Weighted Anderson clusters for the spin-½ Heisenberg comb

Each cell n ∈ ℤ has spins aₙ and bₙ of length ½ (ħ = 1), and

H = Σₙ [aₙ·aₙ₊₁ + 1.5 aₙ·bₙ].

Bound the ground-state energy per cell, e, by sharing each coupling among its copies in a finite cluster, equally and then optimally.

Gaps and percentage ranges come from the printed, rounded bounds, and the ranges are rounded outwards (lower ends down, upper ends up).

If the translates of K add up to H, then e is at least K's lowest level. All bounds are verified and rounded outwards. On the consecutive sites a₁, b₁, a₂, equal shares give

K = a₁·a₂ + (3/2) a₁·b₁.

For total spin ½, with a₁ + b₁ of length 0 or 1, the matrix is [[−9/8, −√3/4], [−√3/4, −1/8]]. The sectors of K begin at −(5 + 2√7)/8 ≈ −1.2864 for total spin ½ (2 multiplets) and 0.625 for 3/2 (1). So e ≥ −1.287.

On the consecutive sites a₁, b₁, a₂, b₂, a₃ (written a₁…a₃), equal shares give

K = (1/2) (a₁·a₂ + a₂·a₃) + (3/4) (a₁·b₁ + a₂·b₂).

The sectors of K begin at −1.2413 for total spin ½ (5 multiplets), −0.614 for 3/2 (4) and 0.625 for 5/2 (1). So e ≥ −1.242.

The lowest multiplet has ⟨a₁·a₂⟩ = −0.15 and ⟨a₂·a₃⟩ = −0.34; ⟨a₁·b₁⟩ = −0.72 and ⟨a₂·b₂⟩ = −0.61. To first order, moving part of a positive coupling to a copy with a higher mean raises the level. Optimizing and rounding gives

K = 0.5 a₁·a₂ + 0.5 a₂·a₃ + 0.25 a₁·b₁ + 1.25 a₂·b₂.

The sectors of K begin at −1.210 for total spin ½, −0.991 for 3/2 and 0.625 for 5/2. So e ≥ −1.210. This cluster's −1.209 in the table below uses the shares before rounding.

Matrix-product states of bond dimension χ give e ≤ −1.150 (χ = 2), −1.1948 (χ = 4) and −1.19620 (χ = 8 to 48). For 13 of the 23 clusters tried, picked by their results, the table has the lower bound with equal shares, that level's total spin, and the bound with optimized shares. A gap is the distance to −1.19620 as a fraction of |e| ≈ 1.19620.

cluster | spins | states | equal shares | total spin | gap | optimized | gap | time
a₁b₁a₂ | 3 | 8 | −1.287 | ½ | 7.6% | −1.287 | 7.6% | 0.01 s
a₁…b₂ | 4 | 16 | −1.287 | 0 | 7.6% | −1.287 | 7.6% | 0.01 s
a₁…a₃ | 5 | 32 | −1.242 | ½ | 3.8% | −1.209 | 1.1% | 0.02 s
a₁…b₃ | 6 | 64 | −1.238 | 0 | 3.5% | −29/24 | 1.0% | 0.03 s
a₁…a₄ | 7 | 128 | −1.227 | ½ | 2.6% | −1.2001 | 0.33% | 0.04 s
a₁…b₄ | 8 | 256 | −1.224 | 0 | 2.3% | −1.2001 | 0.33% | 0.09 s
a₁…a₅ | 9 | 512 | −1.219 | ½ | 1.9% | −1.1977 | 0.13% | 0.1 s
a₁…b₅ | 10 | 1024 | −1.217 | 0 | 1.7% | −1.1977 | 0.13% | 0.2 s
a₁…a₆ | 11 | 2048 | −1.215 | ½ | 1.6% | −1.19702 | 0.069% | 0.3 s
a₁…b₆ | 12 | 4096 | −1.213 | 0 | 1.4% | −1.19702 | 0.069% | 0.6 s
a₁…a₇ | 13 | 8192 | −1.212 | ½ | 1.3% | −1.19676 | 0.047% | 2 s
b₁…b₇ | 13 | 8192 | −1.213 | ½ | 1.4% | −1.19702 | 0.069% | 3 s
a₁…b₇ | 14 | 16384 | −1.210 | 0 | 1.2% | −1.19676 | 0.047% | 5 s

So −1.19676 ≤ e ≤ −1.19620. The lower bound comes from the row a₁…a₇, by a separate certificate that is not printed. Optimized, a₁…a₃ already beats the −1.210 of 14 spins with equal shares. On a₁…a₆ optimizing gains 0.01798. With the rest kept equal, reweighting aₙ·aₙ₊₁ alone recovers 51% of the unrounded gain; aₙ·bₙ alone, 74% (separate gains need not add up).

On a₁…a₇, the rounded shares below, listed from left to right, prove e ≥ −1.19683. This cluster's −1.19676 in the table above uses the shares before rounding. At the optimum, some state of the lowest level gives all copies of a term one mean. The means are uncertified.

term | copies' means at equal shares | new shares | common mean at the optimum | trial state
aₙ·aₙ₊₁ | −0.15, −0.15, −0.15, −0.15, −0.15, −0.34 | 0.07, 0.18, 0.25, 0.25, 0.18, 0.07 | −0.150 | −0.148
aₙ·bₙ | −0.72, −0.70, −0.70, −0.70, −0.70, −0.61 | 0, 0.2, 0.35, 0.39, 0.35, 0.21 | −0.698 | −0.699

The classical energy is −0.625, so fluctuations deepen it by 91.3 to 91.5%. Linear spin-wave theory gives −1.0243, above [−1.19676, −1.19620].

With coupling J on aₙ·bₙ, the cluster a₁…a₃ has these rounded best shares. The upper bounds use χ ≤ 16.

J | equal-share bound | shares of aₙ·aₙ₊₁ | aₙ·bₙ | e ≥ | e ≤
0.375 | −0.622 | 0.5, 0.5 | 0, 0.375 | −0.578 | −0.528
0.75 | −0.791 | 0.5, 0.5 | 0, 0.75 | −0.746 | −0.707
2.25 | −1.762 | 0.5, 0.5 | 0.25, 2 | −1.7392 | −1.7334
3 | −2.304 | 0.5, 0.5 | 0.25, 2.75 | −2.2869 | −2.2837